Cutting a C₂₂H₁₆ hydrocarbon with four hexagons into fragments: lower bounds in the extended Hubbard model

The molecule is C₂₂H₁₆, with the SMILES C=Cc1ccc2cc3c(ccc4c(C=C)cccc43)cc2c1. Its 22 carbons, numbered in that order, have one π orbital each, and the 25 bonds are 1–2–…–15, 16–17–18–19, 20–21–22, 3–22, 6–21, 8–19, 9–20, 12–19 and 13–16. The Hamiltonian is H = −t Σ hᵢⱼ + U Σ nᵢ↑nᵢ↓ + V Σ (nᵢ − 1)(nⱼ − 1), where hᵢⱼ = Σσ (c†ᵢσ cⱼσ + h.c.) hops along a bond. Here t = 1, U = 6 and V = 1.5 on the bonds, so energies are in units of t.

We bound E₀, the lowest energy of this finite lattice model with 22 π electrons, using interacting pieces of at most six atoms.

Bounds are rounded outwards (lower ones down, upper ones up, after a tiny safety margin that can shift even round values). Gaps and percentages come from the printed numbers.

From above, the best determinant found, which breaks spin symmetry with |n↑ − n↓| up to 0.90, gives −10.231 and a matrix-product state of bond dimension 300 gives E₀ ≤ −12.611, with a hopping energy of −22.1. For a lower bound, put xᵢ = nᵢ − 1 and qᵢ = xᵢ²/2. Since Σxᵢ = 0, the on-site terms equal 6Σqᵢ. If H is cut into pieces, E₀ is at least the sum of their lowest eigenvalues, each taken over all electron numbers N and spins S (Anderson's bound).

Start with the bonds. Each term is shared equally among those of the 25 pieces that contain it. Like pieces share a row.

piece | how many | N, S | energy ≥
−h₁₂ + 6q₁ + 3q₂ + (3/2)x₁x₂ | 2 | 2, 0 | −1.0001
−h₂₃ + 3q₂ + 2q₃ + (3/2)x₂x₃ | 14 | 2, 0 | −1.5616
−h₄₅ + 3(q₄ + q₅) + (3/2)x₄x₅ | 4 | 2, 0 | −1.3861
−h₆,₂₁ + 2(q₆ + q₂₁) + (3/2)x₆x₂₁ | 5 | 2, 0 | −1.7656

So E₀ ≥ −2×1.0001 − 14×1.5616 − 4×1.3861 − 5×1.7656 = −38.2350. The pieces' ground states disagree: ⟨q₂⟩ is 0.100 in {1, 2} but 0.189 in {2, 3} (the trial state has 0.083). Moving a little of a term to the piece where it contributes the higher energy raises the sum.

The next table tunes the shares, then adds a free-electron piece that spans the whole graph (its minimum is −Σ|one-electron levels|), and then lets overlapping pieces trade terms Sᵢ·Sⱼ, xᵢxⱼ and longer hops that cancel in the sum. A piece that lies inside a larger one is dropped. A linking piece is a bond that those rings miss, with its neighbours if that makes at most six.

pieces | how many | atoms in each | equal | tuned | free piece | trades | gap/hopping energy | seconds
bonds | 25 | 2 | −38.24 | −37.75 | −25.88 | −25.88 | 60% | 6.8
stars (an atom and its neighbours) | 20 | 3–4 | −20.08 | −15.73 | −15.73 | −15.64 | 14% | 8.6
connected triples | 36 | 3 | −23.10 | −19.08 | −18.71 | −18.67 | 27% | 15
hexagons with linking pieces | 6 | 5–6 | −17.49 | −16.53 | −16.41 | −16.27 | 17% | 15
connected sets of four | 60 | 4 | −22.40 | −15.48 | −15.48 | −15.01 | 11% | 110
bonds with all their neighbours | 23 | 4–6 | −19.52 | −14.82 | −14.82 | −14.35 | 7.9% | 91

For the bonds with all their neighbours, the three steps remove 68%, 0% and 7% of the equal shares' gap. The stars end above the hexagons with linking pieces, although the latter have up to six atoms.

Here is a whole certificate on the hexagons with linking pieces, with the shares from the column “tuned” rounded. A piece's slack is its mean in the trial state less its bound.

piece | copies | N, S | energy ≥ | slack
−(h₁₂ + h₂₃) − 0.4(h₃₄ + h₃,₂₂) + 6(q₁ + q₂) + 5.3q₃ + 0.6q₄ + 0.1q₂₂ + 1.5(x₁x₂ + x₂x₃) + x₃x₄ + 0.9x₃x₂₂ | 1 | 5, 1/2 | −1.571 | 0.119
−0.6(h₃₄ + h₃,₂₂) − (h₄₅ + h₅₆ + h₂₁,₂₂) − 0.7h₆,₂₁ + 0.7q₃ + 5.4q₄ + 6q₅ + 3.4q₆ + 3.5q₂₁ + 5.9q₂₂ + 0.5x₃x₄ + 0.6x₃x₂₂ + 1.5(x₄x₅ + x₅x₆ + x₂₁x₂₂) + 0.7x₆x₂₁ | 1 | 6, 0 | −3.159 | 0.736
−(h₆₇ + h₇₈ + h₉,₂₀ + h₂₀,₂₁) − 0.3h₆,₂₁ − 0.2h₈₉ + 2.6q₆ + 6(q₇ + q₂₀) + 1.8q₈ + 2.5(q₉ + q₂₁) + 1.5(x₆x₇ + x₇x₈ + x₉x₂₀ + x₂₀x₂₁) + 0.8x₆x₂₁ + 0.7x₈x₉ | 1 | 6, 0 | −3.433 | 0.933
−0.8h₈₉ − (h₈,₁₉ + h₉,₁₀ + h₁₀,₁₁ + h₁₁,₁₂) − 0.7h₁₂,₁₉ + 4.2q₈ + 3.5q₉ + 6(q₁₀ + q₁₁) + 3.3q₁₂ + 3.8q₁₉ + 0.8x₈x₉ + 1.5(x₈x₁₉ + x₉x₁₀ + x₁₀x₁₁ + x₁₁x₁₂) + 0.9x₁₂x₁₉ | 1 | 6, 0 | −3.776 | 1.435
−0.8h₁₂,₁₃ − (h₁₃,₁₄ + h₁₄,₁₅) − 0.5h₁₃,₁₆ + 1.5q₁₂ + 6.2q₁₃ + 6(q₁₄ + q₁₅) + 0.1q₁₆ + 1.7x₁₂x₁₃ + 1.5(x₁₃x₁₄ + x₁₄x₁₅) + 0.9x₁₃x₁₆ | 1 | 4, 0 or 6, 0 | −2.044 | 0.337
−0.2h₁₂,₁₃ − 0.3h₁₂,₁₉ − 0.5h₁₃,₁₆ − (h₁₆,₁₇ + h₁₇,₁₈ + h₁₈,₁₉) + 1.2q₁₂ − 0.2q₁₃ + 5.9q₁₆ + 6(q₁₇ + q₁₈) + 2.2q₁₉ − 0.2x₁₂x₁₃ + 0.6(x₁₂x₁₉ + x₁₃x₁₆) + 1.5(x₁₆x₁₇ + x₁₇x₁₈ + x₁₈x₁₉) | 1 | 6, 0 | −2.557 | 0.368

So E₀ ≥ −1.571 − 3.159 − 3.433 − 3.776 − 2.044 − 2.557 = −16.540. The slacks add up to 3.928, which is this certificate's gap up to rounding, and 37% of that lies in the piece on {8, 9, 10, 11, 12, 19}. The best entry in the table of all the cuts gives −14.35 ≤ E₀ ≤ −12.611.